Rydberg blockade on a 14-site patch of the triangular lattice, at detuning Δ = 3

14 atoms sit on a triangular grid of spacing 1 (dots are empty):
   1   .   .   2
 3   4   5   6
   .   7   8   .
 9  10  11  12
  13   .   .  14
A radius of 1.3 blockades 21 pairs: 1–3, 1–4, 2–6, 3–4, 4–5, 4–7, 5–6, 5–7, 5–8, 6–8, 7–8, 7–10, 7–11, 8–11, 8–12, 9–10, 9–13, 10–11, 10–13, 11–12, 12–14. No such pair may be doubly excited. In units of half the Rabi frequency, H = −Σ σˣᵢ − Δk on the allowed configurations, where k counts excited atoms and Δ = 3. Bound the lowest energy E₀.

Bounds, including those on Hψ/ψ, ⟨k⟩ and the cliques' levels, are rounded outwards (lower ones down, upper ones up). Widths come from the printed bounds.

Keeping the blockade only inside the cliques {1,3,4}, {2,6}, {5}, {7,8,11}, {9,10,13}, {12,14} enlarges the space, which can only lower the energy. Each clique is then a superatom whose drive grows as √size, with lowest level −(3 + √(9 + 4×3))/2 > −3.792, −(3 + √(9 + 4×2))/2 > −3.562 and −(3 + √(9 + 4×1))/2 > −3.303, so E₀ ≥ −3×3.792 − 2×3.562 − 3.303 = −21.803.

Off-diagonal elements are ≤ 0, so E₀ ≥ min Hψ/ψ for any ψ > 0 (Barta). The N(k) configurations with k excitations leave at most F(k) atoms free to be excited. Take ψ = 1.47ᵏ. Then Hψ/ψ (last column) is lowest for an excited set that leaves the most free:
k | N | such a set | its free atoms | F | −k/1.47 − 3k − 1.47F ≥
0 | 1 | {} | {1…14} | 14 | −20.58
1 | 14 | {2} | {1,3,4,5,7…14} | 12 | −21.33
2 | 70 | {2,14} | {1,3,4,5,7…11,13} | 10 | −22.07
3 | 158 | {1,2,14} | {5,7…11,13} | 7 | −21.34
4 | 161 | {1,2,5,14} | {9,10,11,13} | 4 | −20.61
5 | 61 | {1,2,5,11,14} | {9,13} | 2 | −21.35
6 | 4 | {1,2,5,9,11,14} | {} | 0 | −22.09
So this ψ gives E₀ ≥ −22.09. From above, ψ = 5.3ᵏ weights the rows by N×28.09ᵏ, mostly k = 4 (3.2%), k = 5 (34.0%) and k = 6 (62.7%). The unrounded weights give ⟨k⟩ ≥ 5.592, so E₀ ≤ −(3 + 2/5.3)⟨k⟩ ≤ −18.88.

Now let ψ be any function of k. Barta gives E₀ ≥ −21.45 if every ratio r(k) = ψ(k+1)/ψ(k) has F(k)r(k) ≤ 21.45 − 3k − k/r(k−1). Rounding each down:
  r(0) = 21.45/14 → 1.532
  r(1) = (21.45 − 3 − 1/1.532)/12 → 1.483
  r(2) = (21.45 − 6 − 2/1.483)/10 → 1.41
  r(3) = (21.45 − 9 − 3/1.41)/7 → 1.474
  r(4) = (21.45 − 12 − 4/1.474)/4 → 1.684
  r(5) = (21.45 − 15 − 5/1.684)/2 → 1.74
and finally 21.45 − 18 − 6/1.74 ≈ 0.0017 ≥ 0. This is a tridiagonal eigenproblem with squared off-diagonals (k+1)F(k) = 14, 24, 30, 28, 20, 12. Rayleigh's upper bound replaces F(k) by its mean (k+1)N(k+1)/N(k), giving 14, 2²×70/14 ≈ 20.0, 3²×158/70 ≈ 20.3, 4²×161/158 ≈ 16.3, 5²×61/161 ≈ 9.47, 6²×4/61 ≈ 2.36.

Or each excited atom brings its own factor:
atoms | neighbours | factor | true occupation ≈
2, 14 | 2: {6} | 2.7 | 0.91
1, 3, 9, 13 | 1: {3,4} | 1.72 | 0.43
6, 12 | 6: {2,5,8} | 0.67 | 0.001
4, 10 | 4: {1,3,5,7} | 0.6 | 0.001
5, 11 | 5: {4,6,7,8} | 2.36 | 0.91
7 | 7: {4,5,8,10,11} | 0.62 | 0.001
8 | 8: {5,6,7,11,12} | 0.6 | 0.001
Of the 469 configurations, none is worse than the first of these three:
  {1,6,7,9,12} excited, none free: −15 − 2/1.72 − 2/0.67 − 1/0.62 ≥ −20.761
  {2,14} excited, {1,3,4,5,7…11,13} free: −6 − 2/2.7 − 4×1.72 − 3×0.6 − 2×2.36 − 0.62 ≥ −20.761
  {2} excited, {1,3,4,5,7…14} free: −3 − 1/2.7 − 4×1.72 − 3×0.6 − 2×2.36 − 0.62 − 0.67 − 2.7 ≥ −20.761
So E₀ ≥ −20.761, against −22.09 with one factor.

Barta's and Rayleigh's bounds, each optimized separately, with parameters counted after symmetry and widths relative to the 2.3495 that driving provably gains below −18:
  ψ(k), from the two tridiagonal eigenvalues (6 parameters): [−21.4488, −19.0665], 101%
  a factor per excited atom (7 parameters): [−20.7523, −20.3487], 17%
  × a function of k (12 parameters): [−20.4782, −20.3489], 5.5%
  × a factor per free atom (17 parameters): [−20.3548, −20.3495], 0.23%
  × pair factors at distance 2 in the blockade graph (26 parameters, 0.1 s): [−20.3521, −20.3495], 0.11%
  eigenvector (all 469 configurations): [−20.3496, −20.3495]

Eigenvectors also give E₀ ≥ −19.017 at Δ = 2.75 and −21.7019 at 3.25. By concavity in Δ, the ground state's ⟨k⟩ lies between 4(20.3495 − 19.017) = 5.33 and 4(21.7019 − 20.3495) = 5.4096. So a measurement finds one of the 4 maximum independent sets with probability ≥ ⟨k⟩ − 5 ≥ 0.33 (numerically 0.52).